Yb¹⁶⁺ with a weaker or stronger exclusion principle

Yb¹⁶⁺ (xenon-like ytterbium) has 54 electrons and a fixed nucleus, with H = Σᵢ(−½∇ᵢ² − 70/rᵢ) + W (continuum, nonrelativistic, atomic units), where W sums 1/rᵢⱼ over 1431 pairs. Suppose that the electrons were fermions with g spin states: g = 2 is the real case, and g = 54 has the same lowest energy as bosons. Bound the lowest energy E(g) for g = 1, 2, 3, 4, 12 and 54.

Bounds on energies and on their ratios are rounded outwards (lower ones down, upper ones up). Gaps and percentages come from the printed numbers.

Without W, shell n holds gn² particles at −2450/n²:

g | shell populations | Σ 1/(2n²) | E(g) ≥
1 | 1, 4, 9, 16, 24 | 62/25 | −12152
2 | 2, 8, 18, 26 | 61/16 | −18682
3 | 3, 12, 27, 12 | 39/8 | −23888
4 | 4, 16, 34 | 53/9 | −28856
12 | 12, 42 | 45/4 | −55125
54 | 54 | 27 | −132300

Smearing the 54 electrons to Gaussians of width s lowers their repulsion, and their difference from a screening charge (charges q shaped like exp(−r²/a²)) has a positive Coulomb energy. Dropping that square gives Onsager's inequality W ≥ Σᵢu(rᵢ) − D, with u(r) = maxₛ[Σq erf(r/√(a² + s²))/r − 1/(√(2π)s)] and D = ΣΣqq′/√(π(a² + a′²)). That leaves independent electrons, whose lowest levels we add up. This holds for every g, with g(2l + 1) places in each level of −½∇² − 70/r + u.

For g = 1, (q, a) = (2.1, 0.036), (7.1, 0.11), (16.9, 0.28), (27.6, 0.73) gives D ≤ 2854.38 and, per electron, the lower bounds 1s −2236.21, 2s −432.06, 2p³ −424.95, 3s −131.71, 3p³ −127.55, 3d⁵ −119.30, 4s −47.10, 4p³ −44.83, 4d⁵ −40.39, 4f⁷ −34.04, 5s −19.31, 5p³ −18.16, 5d⁵ −15.97, 5f⁷ −12.95, 6s −9.91, 6p³ −9.37, 5g⁴ −9.35, so E(1) ≥ −5995.51 − 2854.38 ≥ −8850. Hartree–Fock for 1s 2s 2p³ 3s 3p³ 3d⁵ 4s 4p³ 4d⁵ 4f⁷ 5s 5p³ 5d⁵ 5f⁷ 5g⁴ 6s 6p³ gives E(1) ≤ −8732.

For g = 2, (q, a) = (1.7, 0.021), (6.1, 0.061), (16.5, 0.16), (29.5, 0.45) gives D ≤ 4512.12 (the unrounded sum of self-energies near 54.9, 243, 679, 772 and cross terms near 181, 196, 126, 663, 447, 1150) and, per electron, the lower bounds 1s² −2122.38, 2s² −360.13, 2p⁶ −346.30, 3s² −93.08, 3p⁶ −86.51, 3d¹⁰ −73.94, 4s² −29.57, 4p⁶ −26.79, 4d¹⁰ −21.65, 4f⁸ −14.90, so E(2) ≥ −9043.02 − 4512.12 ≥ −13556. Hartree–Fock for [Kr] 4d¹⁰ 4f⁸ gives E(2) ≤ −13305.

For g = 3, (q, a) = (2.5, 0.019), (8.9, 0.061), (25.3, 0.18), (17.1, 0.48) gives D ≤ 5842.69 and, per electron, the lower bounds 1s³ −2033.71, 2s³ −312.32, 2p⁹ −293.09, 3s³ −73.10, 3p⁹ −65.18, 3d¹⁵ −50.36, 4s³ −24.54, 4p⁹ −21.76, so E(3) ≥ −11506.68 − 5842.69 ≥ −17350. Hartree–Fock for 1s³ 2s³ 2p⁹ 3s³ 3p⁹ 3d¹⁵ 4s³ 4p⁹ gives E(3) ≤ −16981.

For g = 4, (q, a) = (3, 0.017), (12.4, 0.062), (23.8, 0.19), (14.7, 0.32) gives D ≤ 7247.90 and, per electron, the lower bounds 1s⁴ −1957.15, 2s⁴ −273.26, 2p¹² −249.66, 3s⁴ −56.55, 3p¹² −48.12, 3d¹⁸ −32.84, so E(4) ≥ −13312.32 − 7247.90 ≥ −20561. Hartree–Fock for 1s⁴ 2s⁴ 2p¹² 3s⁴ 3p¹² 3d¹⁸ gives E(4) ≤ −20079.

For g = 12, (q, a) = (3.4, 0.011), (7.6, 0.023), (24.3, 0.08), (18.5, 0.14) gives D ≤ 14912.15 and, per electron, the lower bounds 1s¹² −1572.34, 2s¹² −135.87, 2p³⁰ −96.42, so E(12) ≥ −23391.12 − 14912.15 ≥ −38304. Hartree–Fock for 1s¹² 2s¹² 2p³⁰ gives E(12) ≤ −37143.

For g = 54, (q, a) = (2.7, 0.0073), (15.3, 0.015), (25.3, 0.027), (10.7, 0.05) gives D ≤ 46246.46 (the unrounded sum of self-energies near 398, 6226, 9458, 913 and cross terms near 2794, 2756, 645, 14141, 3539, 5376) and, per electron, the lower bounds 1s⁵⁴ −660.96, so E(54) ≥ −35691.84 − 46246.46 ≥ −81939. Hartree–Fock for 1s⁵⁴ gives E(54) ≤ −78203. By hand, 54 copies of exp(−ζr) with ζ = 70 − 5 × 53/16 = 53.4375 give −54ζ²/2 ≤ −77100.

Each gap, split by evaluating the steps in the determinant, against its exchange and self-interaction energy X (uncertified):

g | gap | gap/upper bound's size | smearing loss | dropped square | the rest | X | gap/X
1 | 118 | 1.4% | 43 | 74 | 1 | 208 | 0.57
2 | 251 | 1.9% | 109 | 139 | 3 | 264 | 0.95
3 | 369 | 2.2% | 164 | 200 | 5 | 302 | 1.2
4 | 482 | 2.4% | 216 | 262 | 4 | 338 | 1.4
12 | 1161 | 3.1% | 497 | 654 | 10 | 492 | 2.4
54 | 3736 | 4.8% | 1456 | 2245 | 35 | 857 | 4.4

Thomas–Fermi theory would make E proportional to g^(2/3), which ratios of the bounds can test.

g | (g/2)^(2/3) | E(g)/E(2), certified | that scaling is
1 | 0.630 | 0.644 to 0.666 | too small
3 | 1.310 | 1.252 to 1.305 | too large
4 | 1.587 | 1.481 to 1.546 | too large
12 | 3.302 | 2.739 to 2.879 | too large
54 | 9.000 | 5.768 to 6.159 | too large

So the exclusion principle costs Yb¹⁶⁺ between 64647 and 68634 hartree.